Which types of cubic operator raise the lower bound

Example 1: the molecule C₃H₈Se (SMILES C=[Se](C)C), in the valence orbitals of 6-31G

The molecule C₃H₈Se (SMILES C=[Se](C)C, with its heavy atoms numbered from the left). Its nuclei are fixed at these points, in Å:
C1 −0.581 −0.526 −1.607
Se 0.355 −0.137 −0.12
C3 −0.413 −0.703 1.674
C4 −0.245 1.712 0.129
H5 −0.269 −1.482 −2.014
H6 −1.66 −0.458 −1.484
H7 −1.486 −0.521 1.654
H8 −0.218 −1.765 1.796
H9 0.056 −0.143 2.474
H10 0.169 2.121 1.047
H11 0.096 2.278 −0.734
H12 −1.334 1.718 0.164
We keep 26 electrons in 24 localized RHF/6-31G valence orbitals, freeze 34 core electrons and leave out everything beyond the span of the intrinsic atomic orbitals (built on a minimal ANO-RCC basis). Filled in Hartree–Fock: 1 = sp(C1), 2 = σ(C1–Se), 3 = σ(C1–H5), 4 = σ(C1–H6), 5 = sp(Se), 6 = σ(Se–C3), 7 = σ(Se–C4), 8 = σ(C3–H7), 9 = σ(C3–H8), 10 = σ(C3–H9), 11 = σ(C4–H10), 12 = σ(C4–H11), 13 = σ(C4–H12). Empty: 14 = σ*(C1–Se), 15 = σ*(C1–H5), 16 = σ*(C1–H6), 17 = σ*(Se–C3), 18 = σ*(Se–C4), 19 = σ*(C3–H7), 20 = σ*(C3–H8), 21 = σ*(C3–H9), 22 = σ*(C4–H10), 23 = σ*(C4–H11), 24 = σ*(C4–H12).

H is the Hamiltonian in these orbitals, defined by its integrals rounded to doubles, and E₀ is its lowest singlet energy, in this finite basis and not the continuum. Energies are in millihartree, measured from the Hartree–Fock energy, rounded to −2517.54495 hartree. Hartree–Fock means the solution that our iterations reach, which need not be the lowest. Bounds are proved, rounding errors included, and other numbers are only computed. The bounds are rounded outwards, and the windows between them come from the printed numbers, as do percentages. A solve can stop short of its optimum, usually by under 0.1 millihartree, so two solves of the same program can differ slightly.

A lower bound L comes from a semidefinite program that writes H − L as a sum of squares, plus terms that vanish at this electron number and spin. The P, Q and G conditions supply the squares O†O in which O is a sum of terms a_p a_q (P), of terms a†_p a†_q (Q), or of terms a†_p a_q and a constant (G). The T2′ condition supplies (C + u)†(C + u) + (C + v)(C + v)†, whose three-body parts cancel. Here C is a sum of cubic terms a†_p a_q a_r, and u and v are sums of single annihilators. We use the doublet part of T2′, in which C has spin ½ and is a sum of terms E_pq a_r, where E_pq = a†_p↑ a_q↑ + a†_p↓ a_q↓. The dual program minimizes the energy over one- and two-electron density matrices that give the vanishing terms a zero mean and no allowed square a negative one. No real state need have these relaxed density matrices. A square's mean is a quadratic form in its coefficients, so each condition says that this form's matrix has no negative eigenvalue. To write it, we normal-order the terms with respect to Hartree–Fock, and count distinct products of spin-orbital operators as orthonormal.

An upper bound comes from a trial state, for which we try two or more choices of orbitals and starting point, suggested by a rough solve with T2′, and keep the most promising. Apart from the bound, we compute the state's second-order perturbation correction, from a random sample of its terms if there are too many to sum.

A selected-CI trial state of about 500,000 determinants in localized orbitals gives E₀ ≤ −240.5, and second-order perturbation theory would lower its energy by 1.4. P, Q and G give E₀ ≥ −324.7, so the window between the bounds is 84.2 wide.

The whole T2′ matrix has rows for 24³ = 13824 index triples pqr. It gives E₀ ≥ −244.0, a window of 3.5. We now build it up by type, with u and v ranging over all orbitals. We sort the orbitals into classes: b = 3, 4, 8–13 (filled bonds to H); B = 15, 16, 19–24 (empty antibonds to H); f = 1, 2, 5–7 (other filled); e = 14, 17, 18 (other empty). A pattern such as e†be stands for the terms a†_p a_q a_r with p in e, one of q and r in b and the other in e, and ∗ is any orbital. Each round tries adding each of several patterns, and keeps the one that gains most per new triple. We stop after 11 rounds, or sooner if we have 94% of the whole matrix's gain or fewer than three candidates.

Before trying a change, we find the lowest and the fifth-lowest eigenvalue of the enlarged T2′ matrix at the present relaxed density matrices, in thousandths. A negative eigenvalue is a violation, and any above −0.05 is shown as 0.

We consider the patterns with at most one ∗. A round's candidates are those that hold under 45% of all triples and would add something, counting as one any that would add the same triples. If that makes 20 or more, we cut them down to those that would add at least 10% to our triples, or at least 2% of all triples. If there are more than twelve candidates, we make a quick estimate of the lowest eigenvalue with each, and try the seven with the lowest ratio of that to (new triples)^0.6, and four others at random.

Round 1. We try 11 of the 66 candidates.
pattern | new triples | lowest eigenvalue | fifth
b†fe | 240 | −2.8 | −0.6
B†Be | 384 | −2.2 | −1.2
B†e∗ | 1080 | −2.9 | −2.1
f†fe | 150 | −3.4 | −1.2
f†ee | 45 | −1.8 | 0
f†e∗ | 675 | −6.2 | −4.1
e†bB | 384 | −5.0 | −3.0
e†B∗ | 960 | −5.8 | −3.7
e†f∗ | 645 | −8.0 | −2.3
∗†BB | 1536 | −6.8 | −5.3
∗†fe | 720 | −5.7 | −3.8
Gains (here and below, from the unrounded bounds), largest first: f†e∗ 3.0, ∗†BB 2.5, e†B∗ 1.2, ∗†fe 1.2, e†f∗ 0.84, e†bB 0.51, f†fe 0.32, f†ee 0.29, B†e∗ 0.06, b†fe 0.02, B†Be 0.02.
We add f†ee, which makes 45 triples and gives E₀ ≥ −324.4, a window of 83.9.

Round 2, with f†ee. We try 11 of the 65 candidates.
pattern | new triples | lowest eigenvalue | fifth
b†BB | 512 | −6.7 | −3.1
B†Bf | 640 | −7.3 | −2.7
f†b∗ | 1600 | −4.6 | −2.7
f†ff | 125 | −3.5 | −0.2
f†fe | 150 | −4.0 | −1.8
f†f∗ | 1075 | −7.7 | −4.7
e†bB | 384 | −5.1 | −3.0
e†fe | 90 | −4.1 | −0.5
e†f∗ | 645 | −8.4 | −4.4
∗†be | 1152 | −3.9 | −3.0
∗†Be | 1152 | −10.7 | −3.8
Gains, largest first: ∗†Be 3.3, f†f∗ 2.5, e†f∗ 2.2, b†BB 1.5, f†b∗ 1.2, B†Bf 1.1, ∗†be 0.85, e†bB 0.79, f†fe 0.67, e†fe 0.64, f†ff 0.31.
We add e†fe, which makes 135 triples and gives E₀ ≥ −323.7, a window of 83.2.

Round 3, with f†ee and e†fe. We try 11 of the 64 candidates.
pattern | new triples | lowest eigenvalue | fifth
b†BB | 512 | −8.5 | −3.7
b†B∗ | 2560 | −16.6 | −11.1
B†ff | 200 | 0 | 0
f†ff | 125 | −5.3 | −2.6
f†fe | 150 | −3.2 | −1.5
f†e∗ | 630 | −6.2 | −3.9
e†f∗ | 555 | −7.5 | −3.5
e†ee | 27 | −0.6 | 0
∗†BB | 1536 | −13.0 | −7.3
∗†Be | 1152 | −12.3 | −4.0
∗†ff | 600 | −6.9 | −4.5
Gains, largest first: b†B∗ 17.0, ∗†BB 6.9, ∗†Be 4.7, f†e∗ 3.5, b†BB 3.4, ∗†ff 1.7, e†f∗ 1.5, f†fe 0.83, f†ff 0.76, e†ee 0.12, B†ff 0.01.
We add b†BB, which makes 647 triples and gives E₀ ≥ −320.3, a window of 79.8.

Round 4, with f†ee, e†fe and b†BB. We try 11 of the 62 candidates.
pattern | new triples | lowest eigenvalue | fifth
b†bb | 512 | −8.0 | −6.6
b†Be | 384 | −9.9 | −4.9
b†B∗ | 2048 | −12.3 | −8.2
b†f∗ | 1720 | −9.4 | −6.7
b†ee | 72 | −3.0 | −1.3
f†Be | 240 | −6.5 | −4.1
e†be | 144 | −4.3 | −3.1
e†Bf | 240 | −5.5 | −3.5
e†B∗ | 960 | −9.5 | −6.6
∗†Be | 1152 | −17.9 | −10.4
∗†fe | 630 | −4.4 | −3.4
Gains, largest first: ∗†Be 23.0, b†B∗ 13.6, b†Be 9.3, e†B∗ 9.3, f†Be 7.4, b†bb 5.1, b†f∗ 4.5, e†Bf 3.7, ∗†fe 2.3, e†be 2.2, b†ee 1.1.
We add f†Be, which makes 887 triples and gives E₀ ≥ −312.9, a window of 72.4.

Round 5, with f†ee, e†fe, b†BB and f†Be. We try 11 of the 58 candidates.
pattern | new triples | lowest eigenvalue | fifth
b†bb | 512 | −8.3 | −7.0
b†Be | 384 | −10.9 | −6.5
b†e∗ | 1080 | −13.1 | −9.3
B†bf | 640 | −0.3 | 0
f†be | 240 | −1.6 | −1.0
f†BB | 320 | −8.8 | −1.6
e†be | 144 | −4.4 | −3.4
e†f∗ | 555 | −5.5 | −3.5
∗†BB | 1024 | −10.6 | −4.0
∗†Be | 912 | −12.2 | −8.6
∗†ee | 171 | −4.4 | −2.0
Gains, largest first: b†e∗ 22.0, ∗†Be 15.6, b†Be 13.9, b†bb 9.1, ∗†BB 7.5, f†BB 6.2, e†be 3.7, ∗†ee 3.4, e†f∗ 2.1, f†be 0.36, B†bf 0.11.
We add b†Be, which makes 1271 triples and gives E₀ ≥ −299.0, a window of 58.5.

Round 6, with f†ee, e†fe, b†BB, f†Be and b†Be. We try 11 of the 56 candidates.
pattern | new triples | lowest eigenvalue | fifth
b†bb | 512 | −7.6 | −6.3
b†ff | 200 | −3.2 | −1.1
B†bf | 640 | −0.3 | −0.1
f†bb | 320 | −2.4 | −1.2
f†BB | 320 | −9.5 | −1.8
f†fe | 150 | −3.9 | −2.1
e†be | 144 | −4.6 | −3.3
e†Bf | 240 | −5.2 | −2.9
e†Be | 144 | −2.9 | −2.0
e†e∗ | 315 | −6.3 | −5.0
∗†ee | 171 | −6.6 | −3.1
Gains, largest first: f†BB 8.2, ∗†ee 7.4, e†e∗ 5.4, b†bb 5.1, e†be 3.2, b†ff 2.7, f†fe 2.2, e†Bf 1.6, f†bb 1.5, e†Be 1.0, B†bf 0.19.
We add ∗†ee, which makes 1442 triples and gives E₀ ≥ −291.6, a window of 51.1.

Round 7, with f†ee, e†fe, b†BB, f†Be, b†Be and ∗†ee. We try 11 of the 53 candidates.
pattern | new triples | lowest eigenvalue | fifth
b†bf | 640 | −8.6 | −3.3
b†B∗ | 1664 | −7.2 | −6.0
b†fe | 240 | −4.0 | −3.0
B†Bf | 640 | −9.5 | −3.8
B†ff | 200 | −2.6 | −1.1
B†fe | 240 | −2.1 | −1.1
f†BB | 320 | −10.0 | −1.9
f†fe | 150 | −4.9 | −3.1
e†Bf | 240 | −4.5 | −3.0
e†e∗ | 288 | −6.4 | −5.1
∗†BB | 1024 | −11.4 | −4.4
Gains, largest first: ∗†BB 10.6, f†BB 9.1, b†B∗ 5.9, B†Bf 3.7, e†e∗ 3.4, f†fe 3.3, b†bf 1.7, e†Bf 1.5, b†fe 1.3, B†fe 0.75, B†ff 0.11.
We add f†BB, which makes 1762 triples and gives E₀ ≥ −282.5, a window of 42.0.

Round 8, with f†ee, e†fe, b†BB, f†Be, b†Be, ∗†ee and f†BB. We try 11 of the 51 candidates.
pattern | new triples | lowest eigenvalue | fifth
b†bb | 512 | −7.1 | −6.2
b†bf | 640 | −7.7 | −3.3
b†f∗ | 1720 | −11.4 | −7.5
B†bB | 1024 | −9.8 | −8.9
B†Bf | 640 | −8.6 | −3.6
f†be | 240 | −1.8 | −1.2
e†Bf | 240 | −4.4 | −3.0
e†e∗ | 288 | −6.1 | −5.1
∗†be | 1152 | −6.8 | −5.6
∗†ff | 600 | −6.0 | −2.8
∗†fe | 630 | −7.7 | −5.1
Gains, largest first: B†bB 6.4, ∗†fe 5.1, b†f∗ 4.1, ∗†be 3.6, e†e∗ 3.5, b†bb 2.3, B†Bf 1.8, ∗†ff 1.7, e†Bf 1.3, b†bf 1.2, f†be 0.52.
We add e†e∗, which makes 2050 triples and gives E₀ ≥ −279.1, a window of 38.6.

Round 9, with f†ee, e†fe, b†BB, f†Be, b†Be, ∗†ee, f†BB and e†e∗. We try 11 of the 45 candidates.
pattern | new triples | lowest eigenvalue | fifth
b†bb | 512 | −6.0 | −5.1
b†bB | 1024 | −5.5 | −3.9
b†fe | 240 | −3.2 | −2.2
b†f∗ | 1720 | −6.7 | −5.3
B†bB | 1024 | −9.6 | −8.8
f†Bf | 400 | −3.8 | −2.7
f†f∗ | 1075 | −9.2 | −5.6
f†e∗ | 390 | −5.2 | −3.3
e†bB | 384 | −4.1 | −2.6
e†bf | 240 | −0.2 | 0
∗†fe | 630 | −5.9 | −4.0
Gains, largest first: f†f∗ 7.2, B†bB 6.2, ∗†fe 4.7, f†e∗ 4.6, b†f∗ 3.7, b†bB 2.6, b†bb 1.9, f†Bf 1.9, e†bB 1.4, b†fe 1.0, e†bf 0.28.
We add f†e∗, which makes 2440 triples and gives E₀ ≥ −274.4, a window of 33.9.

Round 10, with f†ee, e†fe, b†BB, f†Be, b†Be, ∗†ee, f†BB, e†e∗ and f†e∗. We try 11 of the 39 candidates.
pattern | new triples | lowest eigenvalue | fifth
b†bb | 512 | −6.3 | −5.3
B†bB | 1024 | −9.7 | −8.7
B†BB | 512 | −5.9 | −4.0
f†Bf | 400 | −3.5 | −2.3
f†f∗ | 925 | −7.1 | −4.1
e†bB | 384 | −4.0 | −2.2
e†B∗ | 816 | −5.5 | −3.9
∗†bB | 3072 | −11.4 | −10.3
∗†be | 768 | −2.2 | −1.7
∗†BB | 704 | −6.1 | −4.2
∗†ff | 600 | −5.5 | −2.1
Gains, largest first: ∗†bB 12.0, B†bB 6.2, e†B∗ 3.8, f†f∗ 3.7, ∗†BB 3.3, f†Bf 1.9, b†bb 1.8, B†BB 1.8, ∗†ff 1.6, e†bB 1.1, ∗†be 0.77.
We add B†bB, which makes 3464 triples and gives E₀ ≥ −268.2, a window of 27.7.

Round 11, with f†ee, e†fe, b†BB, f†Be, b†Be, ∗†ee, f†BB, e†e∗, f†e∗ and B†bB. We try 11 of the 38 candidates.
pattern | new triples | lowest eigenvalue | fifth
b†bf | 640 | −4.3 | −1.0
b†B∗ | 1664 | −3.0 | −2.2
B†bb | 512 | −3.5 | −2.4
B†be | 384 | −0.9 | −0.6
B†Bf | 640 | −5.6 | −2.0
B†f∗ | 1720 | −6.5 | −2.5
f†f∗ | 925 | −6.4 | −3.3
e†bB | 384 | −4.1 | −2.0
e†B∗ | 816 | −5.3 | −2.7
∗†bf | 1920 | −5.7 | −2.8
∗†ff | 600 | −5.2 | −1.9
Gains, largest first: e†B∗ 4.5, b†B∗ 4.5, f†f∗ 3.5, B†f∗ 3.3, ∗†bf 2.4, ∗†ff 1.9, B†bb 1.8, B†Bf 1.8, e†bB 1.8, B†be 1.1, b†bf 0.98.
We add e†B∗, which makes 4280 triples and gives E₀ ≥ −263.7, a window of 23.2.

So 31% of the triples gain 61.0 of the possible 80.7, or 76%.

Example 2: selenoformaldehyde with the three bonds at C each 16° out of plane, in 6-31G

The definitions and methods carry over from above, with every symbol now referring to this example.

Selenoformaldehyde (CH₂Se, SMILES C=[Se]), with the three bonds at C each 16° out of plane. Its nuclei are fixed at these points, in Å:
C 1.36 0.265 0
Se −0.351 −0.042 0
H3 1.878 −0.087 −0.882
H4 1.878 −0.087 0.882
We keep 12 electrons in 25 localized RHF/6-31G orbitals, and freeze 30 core electrons. Filled in Hartree–Fock: 1 = σ(C–Se), 2 = π(C–Se), 3 = σ(C–H3), 4 = σ(C–H4), 5 = s(Se), 6 = pz(Se). Empty: 7 = σ*(C–Se), 8 = π*(C–Se), 9 = σ*(C–H3), 10 = σ*(C–H4). Outer (empty, and beyond the valence shells): 11–14 = s, px, py, pz on C; 15–23 = s, px, py, pz, dxy, dyz, dz², dxz, dx²−y² on Se; 24 = s on H3; 25 = s on H4.

Energies are in millihartree, measured from the Hartree–Fock energy, rounded to −2438.42177 hartree.

A selected-CI trial state of about 1 million determinants in natural orbitals gives E₀ ≤ −179.8, and second-order perturbation theory would lower its energy by 0.44. P, Q and G give E₀ ≥ −227.5, so the window between the bounds is 47.7 wide.

The whole T2′ matrix has rows for 25³ = 15625 index triples pqr. It gives E₀ ≥ −181.7, a window of 1.9. We now build it up by type, with u and v ranging over all orbitals. We sort the orbitals into classes: f = 1–6 (filled); e = 7–10 (empty valence); o = 11–25 (outer). A pattern such as o†fo stands for the terms a†_p a_q a_r with p in o, one of q and r in f and the other in o.

We consider the patterns with a class for every index.

Round 1. We try 11 of the 18 candidates.
pattern | new triples | lowest eigenvalue | fifth
f†ff | 216 | −3.2 | −0.9
f†fe | 288 | −6.6 | −4.7
f†fo | 1080 | −1.5 | −0.5
f†ee | 96 | −9.1 | 0
e†ff | 144 | −7.0 | 0
e†fe | 192 | −4.5 | −2.5
e†oo | 900 | 0 | 0
o†ff | 540 | −1.0 | 0
o†fo | 2700 | −1.5 | −0.2
o†eo | 1800 | 0 | 0
o†oo | 3375 | 0 | 0
Gains (here and below, from the unrounded bounds), largest first: e†ff 2.3, f†fe 1.9, f†ee 1.0, e†fe 0.77, o†fo 0.24, o†ff 0.19, f†ff 0.11, f†fo 0.08, e†oo 0.00, o†eo 0.00, o†oo 0.00.
We add e†ff, which makes 144 triples and gives E₀ ≥ −225.2, a window of 45.4.

Round 2, with e†ff. We try 11 of the 17 candidates.
pattern | new triples | lowest eigenvalue | fifth
f†ff | 216 | −3.4 | −1.7
f†fe | 288 | −8.5 | −5.4
f†fo | 1080 | −2.8 | −1.3
f†ee | 96 | −3.8 | 0
f†oo | 1350 | −0.1 | 0
e†fe | 192 | −3.6 | −2.4
e†ee | 64 | −2.9 | 0
e†eo | 480 | −0.9 | 0
o†ff | 540 | −9.0 | −2.8
o†fe | 720 | −1.7 | −0.2
o†ee | 240 | −1.8 | −0.8
Gains, largest first: o†ff 8.8, f†fe 4.8, f†fo 1.6, e†fe 1.3, o†ee 1.1, f†ff 1.0, e†ee 0.76, o†fe 0.68, e†eo 0.34, f†ee 0.32, f†oo 0.02.
We add f†fe, which makes 432 triples and gives E₀ ≥ −220.4, a window of 40.6.

Round 3, with e†ff and f†fe. We try 11 of the 16 candidates.
pattern | new triples | lowest eigenvalue | fifth
f†ff | 216 | −3.0 | −1.8
f†ee | 96 | −4.1 | −0.2
f†eo | 720 | −3.0 | −0.1
f†oo | 1350 | −0.7 | 0
e†fe | 192 | −2.6 | −1.4
e†ee | 64 | −2.4 | −1.3
o†ff | 540 | −6.6 | −3.0
o†fe | 720 | −1.3 | −0.6
o†ee | 240 | −1.8 | −1.3
o†eo | 1800 | −2.7 | −1.4
o†oo | 3375 | −2.1 | −1.1
Gains, largest first: o†ff 9.6, o†oo 3.1, o†eo 3.0, o†ee 1.7, f†ff 1.2, e†fe 1.2, e†ee 0.93, o†fe 0.90, f†ee 0.53, f†eo 0.24, f†oo 0.04.
We add o†ff, which makes 972 triples and gives E₀ ≥ −210.8, a window of 31.0.

Round 4, with e†ff, f†fe and o†ff. We try 11 of the 15 candidates.
pattern | new triples | lowest eigenvalue | fifth
f†ff | 216 | −4.1 | −1.9
f†ee | 96 | −4.5 | −0.3
f†oo | 1350 | −0.5 | 0
e†fe | 192 | −3.2 | −1.5
e†ee | 64 | −2.0 | −0.9
e†eo | 480 | −0.7 | −0.5
e†oo | 900 | −0.6 | −0.1
o†fe | 720 | −2.5 | −1.6
o†fo | 2700 | −2.9 | −0.9
o†ee | 240 | −1.2 | −0.7
o†eo | 1800 | −2.7 | −1.4
Gains, largest first: o†fe 3.7, f†ff 3.1, e†fe 2.8, o†eo 2.7, o†fo 2.3, e†eo 0.99, e†ee 0.85, o†ee 0.84, f†ee 0.78, e†oo 0.44, f†oo 0.07.
We add e†fe, which makes 1164 triples and gives E₀ ≥ −208.0, a window of 28.2.

Round 5, with e†ff, f†fe, o†ff and e†fe. We try 11 of the 14 candidates.
pattern | new triples | lowest eigenvalue | fifth
f†ff | 216 | −4.3 | −2.6
f†ee | 96 | −3.9 | −0.2
f†eo | 720 | −2.4 | −0.3
f†oo | 1350 | −1.6 | −0.4
e†fo | 720 | −2.5 | −0.8
e†ee | 64 | −1.6 | −0.8
e†oo | 900 | −0.6 | −0.2
o†fe | 720 | −2.6 | −1.5
o†ee | 240 | −1.1 | −0.7
o†eo | 1800 | −2.7 | −1.5
o†oo | 3375 | −1.3 | −0.8
Gains, largest first: f†ff 4.3, o†fe 3.6, o†eo 2.6, e†fo 2.1, o†oo 1.9, f†ee 0.94, e†ee 0.81, f†eo 0.80, o†ee 0.72, f†oo 0.70, e†oo 0.39.
We add f†ff, which makes 1380 triples and gives E₀ ≥ −203.8, a window of 24.0.

Round 6, with e†ff, f†fe, o†ff, e†fe and f†ff. We try 11 of the 13 candidates.
pattern | new triples | lowest eigenvalue | fifth
f†ee | 96 | −2.6 | −0.4
f†eo | 720 | −3.5 | −0.6
e†fo | 720 | −2.5 | −1.0
e†ee | 64 | −0.9 | −0.5
e†eo | 480 | −0.6 | −0.3
e†oo | 900 | −0.6 | −0.3
o†fe | 720 | −2.8 | −1.6
o†fo | 2700 | −3.3 | −2.2
o†ee | 240 | −0.8 | −0.5
o†eo | 1800 | −2.5 | −1.4
o†oo | 3375 | −1.2 | −0.7
Gains, largest first: o†fo 6.2, o†fe 4.7, e†fo 3.5, f†eo 2.5, o†eo 2.3, o†oo 2.0, f†ee 1.3, e†eo 0.70, e†oo 0.56, o†ee 0.56, e†ee 0.55.
We add f†ee, which makes 1476 triples and gives E₀ ≥ −202.5, a window of 22.7.

Round 7, with e†ff, f†fe, o†ff, e†fe, f†ff and f†ee.
pattern | new triples | lowest eigenvalue | fifth
f†fo | 1080 | −1.4 | −0.8
f†eo | 720 | −4.0 | −1.7
f†oo | 1350 | −2.5 | −1.5
e†fo | 720 | −2.9 | −1.6
e†ee | 64 | −0.9 | −0.4
e†eo | 480 | −0.4 | −0.2
e†oo | 900 | −0.7 | −0.3
o†fe | 720 | −2.8 | −1.5
o†fo | 2700 | −4.1 | −2.6
o†ee | 240 | −0.7 | −0.4
o†eo | 1800 | −2.4 | −1.3
o†oo | 3375 | −1.2 | −0.7
Gains, largest first: o†fo 7.5, o†fe 4.6, e†fo 4.1, f†eo 3.6, f†oo 2.5, f†fo 2.3, o†eo 2.1, o†oo 2.1, e†oo 0.63, e†eo 0.54, o†ee 0.49, e†ee 0.41.
We add e†ee, which makes 1540 triples and gives E₀ ≥ −202.1, a window of 22.3.

Round 8, with e†ff, f†fe, o†ff, e†fe, f†ff, f†ee and e†ee.
pattern | new triples | lowest eigenvalue | fifth
f†fo | 1080 | −1.4 | −0.9
f†eo | 720 | −3.9 | −1.5
f†oo | 1350 | −2.4 | −1.5
e†fo | 720 | −2.8 | −1.5
e†eo | 480 | −0.6 | −0.3
e†oo | 900 | −0.7 | −0.3
o†fe | 720 | −2.8 | −1.5
o†fo | 2700 | −4.0 | −2.6
o†ee | 240 | −0.5 | −0.3
o†eo | 1800 | −2.7 | −1.4
o†oo | 3375 | −1.3 | −0.7
Gains, largest first: o†fo 7.5, o†fe 4.6, e†fo 4.1, f†eo 3.6, f†oo 2.5, f†fo 2.4, o†eo 2.4, o†oo 2.2, e†oo 0.63, e†eo 0.57, o†ee 0.41.
We add o†fe, which makes 2260 triples and gives E₀ ≥ −197.5, a window of 17.7.

Round 9, with e†ff, f†fe, o†ff, e†fe, f†ff, f†ee, e†ee and o†fe.
pattern | new triples | lowest eigenvalue | fifth
f†fo | 1080 | −1.1 | −0.7
f†eo | 720 | −3.1 | −1.3
f†oo | 1350 | −2.3 | −1.5
e†fo | 720 | −2.4 | −1.4
e†eo | 480 | −0.4 | −0.2
e†oo | 900 | −0.4 | −0.1
o†fo | 2700 | −3.8 | −2.5
o†ee | 240 | −1.8 | −0.6
o†eo | 1800 | −2.6 | −1.3
o†oo | 3375 | −1.3 | −0.5
Gains, largest first: o†fo 7.5, e†fo 4.0, f†eo 3.2, f†oo 2.5, o†eo 2.1, f†fo 2.0, o†oo 1.4, o†ee 0.83, e†eo 0.41, e†oo 0.38.
We add e†fo, which makes 2980 triples and gives E₀ ≥ −193.5, a window of 13.7.

Round 10, with e†ff, f†fe, o†ff, e†fe, f†ff, f†ee, e†ee, o†fe and e†fo.
pattern | new triples | lowest eigenvalue | fifth
f†fo | 1080 | −0.8 | −0.5
f†eo | 720 | −1.5 | −0.5
f†oo | 1350 | −2.1 | −1.0
e†eo | 480 | −0.2 | −0.1
e†oo | 900 | −0.3 | −0.1
o†fo | 2700 | −3.2 | −2.2
o†ee | 240 | −1.5 | −0.4
o†eo | 1800 | −1.9 | −0.9
o†oo | 3375 | −1.0 | −0.5
Gains, largest first: o†fo 6.3, f†oo 2.5, f†fo 1.7, f†eo 1.7, o†eo 1.5, o†oo 1.3, o†ee 0.65, e†eo 0.36, e†oo 0.29.
We add o†ee, which makes 3220 triples and gives E₀ ≥ −192.8, a window of 13.0.

Round 11, with e†ff, f†fe, o†ff, e†fe, f†ff, f†ee, e†ee, o†fe, e†fo and o†ee.
pattern | new triples | lowest eigenvalue | fifth
f†fo | 1080 | −0.8 | −0.5
f†eo | 720 | −1.4 | −0.5
f†oo | 1350 | −2.1 | −1.0
e†eo | 480 | −0.3 | −0.1
e†oo | 900 | −0.1 | 0
o†fo | 2700 | −3.1 | −2.2
o†eo | 1800 | −2.0 | −1.0
o†oo | 3375 | −0.7 | −0.5
Gains, largest first: o†fo 6.3, f†oo 2.4, f†fo 1.7, o†eo 1.7, f†eo 1.6, o†oo 1.1, e†eo 0.36, e†oo 0.19.
We add o†fo, which makes 5920 triples and gives E₀ ≥ −186.5, a window of 6.7.

So 38% of the triples gain 41.0 of the possible 45.8, or 90%.